Quantum Max Cut on a polyhedron of 7 triangles and 3 pentagons

On 10 qubits, hᵢⱼ = (1 − SWAPᵢⱼ)/2 projects on a singlet. Bound the top eigenvalue λ of Σ hᵢⱼ over the 18 edges 1–2, 1–6, 1–10, 2–3, 2–9, 2–10, 3–4, 3–5, 4–5, 4–8, 5–6, 6–7, 6–10, 7–8, 7–10, 8–9, 8–10, 9–10.

Bounds are rounded outwards (lower ones down, upper ones up). Percentages come from the printed bounds, and the share of λ that the matching achieves is rounded down.

Any state's score bounds λ from below. A maximum cut, {1,4,5,7,9,10} | {2,3,6,8}, misses 1–10, 2–3, 4–5, 7–10, 9–10, and scores 13/2 as a product state. Singlets on the matching 1–10, 2–9, 3–5, 4–8, 6–7 leave 1/4 on the other edges, and score 5 + 13/4 = 8.25.

From above, a star of d edges has Σh ≤ (d+1)/2, so the positive parts of 2⟨h⟩ − 1 form a fractional matching. Its dual, yᵢ + yⱼ ≥ 1 with y = 1/2 on every vertex, gives λ ≤ (18 + 5)/2 = 11.5.

Squares of Hermitian operators are nonnegative, and expand by h² = h and {hᵢⱼ, hᵢₖ} = (hᵢⱼ + hᵢₖ − hⱼₖ)/2. Images are under the 6 symmetries generated by (2 6)(3 5)(7 9) and (1 9)(4 5)(6 8).
  (9 − 4(h₁,₂ + h₂,₃ + h₂,₉) − 3h₂,₁₀)² = 81 − 34(h₁,₂ + h₂,₃ + h₂,₉) − 27h₂,₁₀ − 8(h₁,₃ + h₁,₉ + h₃,₉) − 6(h₁,₁₀ + h₃,₁₀ + h₉,₁₀), weight 9, 3 images
  (7 − 3(h₁,₁₀ + h₇,₁₀ + h₉,₁₀) − (h₂,₁₀ + h₆,₁₀ + h₈,₁₀))² ≤ 49 − 19.5(h₁,₁₀ + h₇,₁₀ + h₉,₁₀) − 7.5(h₂,₁₀ + h₆,₁₀ + h₈,₁₀) − 1.5(h₁,₂ + h₁,₆ + h₂,₉ + h₆,₇ + h₇,₈ + h₈,₉) (non-edges dropped), weight 11
  (3 − 2(h₃,₄ + h₃,₅ + h₄,₅))² = 9 − 6(h₃,₄ + h₃,₅ + h₄,₅), weight 54
The weighted sum is ≥ 0, with constant 3×9×81 + 11×49 + 54×9 = 3212. Dropping non-edges, each coefficient of −h should reach 323:
  1–2, 1–6, 2–9, 6–7, 7–8, 8–9: 9×34 + 11×1.5 = 322.5, short by 0.5 each
  1–10, 7–10, 9–10: 2×9×6 + 11×19.5 = 322.5, short by 0.5 each
  2–3, 4–8, 5–6: 9×34 = 306, short by 17 each
  2–10, 6–10, 8–10: 9×27 + 11×7.5 = 325.5
  3–4, 3–5, 4–5: 54×6 = 324
Since h ≤ 1, λ ≤ (3212 + 55.5)/323 < 10.1161.

Diagonalization certifies 9.05085 ≤ λ ≤ 9.05086. Measured from the lower end, the stars are 27% off and these squares 12%. At level k of a hierarchy, a semidefinite program finds the best sum of squares of degree-k polynomials in Paulis or swaps:
  Pauli level 1 (12 moments): λ ≤ 11.6352, 29% off
  swap level 1 (132 moments): λ ≤ 9.4604, 4.5% off
  Pauli level 2 (132 moments, 0.1 s): λ ≤ 9.2323, 2.0% off
  swap level 1 plus products of two edges (538 moments, 0.9 s): λ ≤ 9.05087, <0.001% off

Uncertified ⟨h⟩ at swap level 1 (in brackets, one of several top eigenstates, symmetrized), for one edge of each symmetry class: 0.58 (0.58) on 1–2, 0.61 (0.61) on 1–10, 0.69 (0.60) on 2–3, 0.19 (0.16) on 2–10, 0.50 (0.48) on 3–4. The relaxation puts 12.017 on the 36 pairs within {1…8,10}, where a total spin ≥ 1/2 allows (9 − 1)(9 + 3)/8 = 12. That constraint with its symmetry images gains almost nothing.

Total spin 5 scores 0. For each lower total spin S, the top eigenvalue, and its bound from swap level 1 with ⟨hS²⟩ = S(S+1)⟨h⟩ imposed:
  S = 4, irrep [9,1], dimension 10 − 1 = 9: x/2 ≈ 3.563, where x³ − 14x² + 56x − 50 = 0; bound 3.565
  S = 3, irrep [8,2], dimension 45 − 10 = 35: 5.754; bound 6.050
  S = 2, irrep [7,3], dimension 120 − 45 = 75: 7.685; bound 7.981
  S = 1, irrep [6,4], dimension 210 − 120 = 90: 8.709; bound 9.139
  S = 0, irrep [5,5], dimension 252 − 210 = 42: 9.051; bound 9.388
Only S = 0 and 1 have bounds reaching λ.

By the printed squares alone, the matching achieves 8.25/10.1161 ≥ 81.5% of λ.